Error bounds on the spin population of C in triplet chlorocarbene

Chlorocarbene, HCCl, lies in the yz plane, with z pointing from C to Cl and H on the +y side. It has C–H = 1.10 Å, C–Cl = 1.67 Å and ∠HCCl = 127°. Ĥ is the Coulomb Hamiltonian of 12 electrons (12 more are frozen) in 9 orbitals: 6a′² 7a′² 8a′² 2a″² 9a′² 10a′¹ 3a″¹ of Hartree–Fock (ROHF) in cc-pVDZ, and the 2 virtual combinations closest to the STO-3G space. Its rounded integrals define a finite-basis problem, not the continuum one. Energies are in mEh, with totals counted from E(ROHF) = −497.845 Eh. The spin-averaged Fock levels are 6a′ −1161 (78% on Cl), 7a′ −818 (46% on C), 8a′ −608 (51% on Cl), 2a″ −506 (94% on Cl), 9a′ −498 (93% on Cl), 10a′ −178 (89% on C), 3a″ −113 (94% on C), 11a′ 394 (55% on C) and 12a′ 630 (49% on C). Percentages are uncertified weights of orbitals on atoms and, below, of vectors in excitations i → a of the ROHF determinant (only the largest are listed).

ψ is the lowest of 1722 ³A″ states (in Cs), and A is the spin population of C, n↑ − n↓ on that atom for the largest S_z. Operators are projected on these states. Atomic orbitals are the valence STO-3G functions, projected on the active orbitals and Löwdin-orthogonalized. Enclose ⟨A⟩ in ψ from the means E, a and standard deviations σ, Δ of Ĥ, A in trial states φ: configuration interaction truncated by excitation rank. A sharp floor under the second level may be used. Bounds are rounded outwards. Widths are taken from the printed bounds; other table entries, intermediate steps and diagnostics use unrounded values.

As an exception, ratios quoted in the text come from the printed numbers. Bounds on sin θ are rounded up, and the worst-case cos θ down.

The one-electron matrix of n↑ has the rounded eigenvalues 0 (×5), 1 (×4). Filling the unrounded ones from either end with 7 up spins and 5 down spins gives A₋ = −2 ≤ A ≤ A₊ = 4. Shell by shell, ROHF gives 0.8932 (10a′) + 0.9372 (3a″) ≈ 1.830. The determinant's Δ² = 0.788² is 21% 8a′ → 12a′, 17% 7a′ → 12a′ and 16% 6a′ → 11a′, and its σ² = 264² is 9.1% 7a′ 8a′ → 12a′², 7.9% 7a′² → 12a′² and 7.9% 8a′² → 12a′². The second ³A″ level (85% 9a′ → 10a′), rounded down, is β = 231. A verified Cholesky factorization of Ĥ − β plus a rank-one term proves that only ψ lies below it (this step needs the whole matrix, and is not timed below).

Write ψ = φ cos θ + χ sin θ, with χ ⊥ φ. Any admixture of levels above β adds to the spread of φ's energy, so (Temple, Eckart) tan θ ≤ σ/(β − E), which for CIS is 259.1/(231 + 4.2): at worst, sin θ = 0.741 and cos θ = 0.6715. If B ⪰ 0 has mean b in φ, Cauchy–Schwarz gives ⟨B⟩ ≥ ⟨ψ|B|φ⟩²/b ≥ (b cos θ − Δ sin θ)²/b for a positive bracket (Weinhold). Here a = 1.906 and Δ = 0.7683. For B = A + 2 the bracket is 3.906×0.6715 − 0.7683×0.741 = 2.054, so ⟨A⟩ ≥ −2 + 2.054²/3.906 ≈ −0.92. For B = 4 − A the bracket is 2.094×0.6715 − 0.7683×0.741 = 0.837, so ⟨A⟩ ≤ 4 − 0.837²/2.094 ≈ 3.67.

The same steps for each trial state, with the milliseconds taken to find it, give:
φ | dimension | ms | E | σ | a | Δ | sin θ ≤ | lower | upper
ROHF | 1 | <0.1 | 0.0 | 264 | 1.830 | 0.788 | 0.753 | −1.03 | 3.68
CIS | 32 | 0.3 | −4.2 | 259 | 1.906 | 0.768 | 0.741 | −0.92 | 3.67
CISD | 250 | 3 | −44.2 | 58.1 | 1.883 | 0.840 | 0.207 | 1.38 | 2.30
CISDT | 824 | 50 | −45.0 | 39.0 | 1.888 | 0.838 | 0.141 | 1.58 | 2.16
CISDTQ | 1449 | 270 | −45.5 | 6.20 | 1.887 | 0.840 | 0.0225 | 1.847 | 1.926
CISDTQ5 | 1698 | 420 | −45.5 | 0.883 | 1.887 | 0.840 | 0.00320 | 1.881 | 1.893

The ROHF value, 1.8304, is first excluded by CISDTQ, and CISDTQ5 proves that correlation in this space raises ⟨A⟩ by 0.050 to 0.063. ⟨A⟩ is positive, as CISD is the first to prove. The width at CISDTQ5 is 21% of 0.0565, the distance from ROHF's 1.8304 to the uncertified true 1.8869.

Diagonalization (uncertified) gives E₀ = −45.50 and ⟨A⟩ = 1.8869, and locates the slack. For some of the trial states, the table compares the bound on sin θ that an exact E₀ would allow with the true value, and then shows what the error χ is made of and how much it changes ⟨A⟩:
φ | E − E₀ | Eckart's √((E − E₀)/(β − E₀)) | true sin θ | χ | unsigned cosine of χ and (A − a)φ | linear term, sin 2θ ⟨χ, Aφ⟩ | ⟨A⟩ − a
CIS | 41 | 0.39 | 0.17 | 91% doubles | 0.046 | −0.012 | −0.019
CISD | 1.3 | 0.069 | 0.024 | 65% triples | 0.091 | 0.0037 | 0.0034
CISDT | 0.48 | 0.042 | 0.013 | 94% quadruples | 0.032 | −0.00068 | −0.00074
CISDTQ | 0.0094 | 0.0059 | 0.0016 | 94% 5-fold excitations | 0.014 | 3.6×10⁻⁵ | 3.2×10⁻⁵
CISDTQ5 | 0.00017 | 0.00078 | 0.00019 | 98% 6-fold excitations | 0.0097 | −3.1×10⁻⁶ | −3.2×10⁻⁶

At CISD, the bound on sin θ is 8.6 times the truth: it allows for an error only 276 above E₀, while the root-mean-square excitation is 2390. For CISD, (A − a)φ is 97% singles and χ mainly triples, and taking the two as parallel overstates the linear term 11-fold.

With CISDTQ5's sin θ ≤ 0.00320, the same quantity at some other places is bounded too:
place | range | ROHF | a | Δ | lower | upper
Cl | [−2, 4] | 0.1392 | 0.1237 | 0.646 | 0.1195 | 0.1279
H | [−1, 1] | 0.0304 | −0.0106 | 0.536 | −0.0141 | −0.0071

This proves the order H < Cl < C.

Varying C–Cl, with new orbitals, CISDTQ5 gives:
C–Cl | β − E | σ | sin θ ≤ | range | a | Δ | lower | upper
1.50 Å | 303 | 1.50 | 0.00495 | [−2, 4] | 1.806 | 0.873 | 1.797 | 1.815
1.67 Å | 276 | 0.883 | 0.00320 | [−2, 4] | 1.887 | 0.840 | 1.881 | 1.893
2.00 Å | 192 | 0.215 | 0.00112 | [−2, 4] | 1.9447 | 0.811 | 1.9428 | 1.9465
2.30 Å | 120 | 0.0963 | 0.000801 | [−2, 4] | 1.9352 | 0.814 | 1.9339 | 1.9366

So ⟨A⟩ is higher at 2.00 Å than at any other value shown.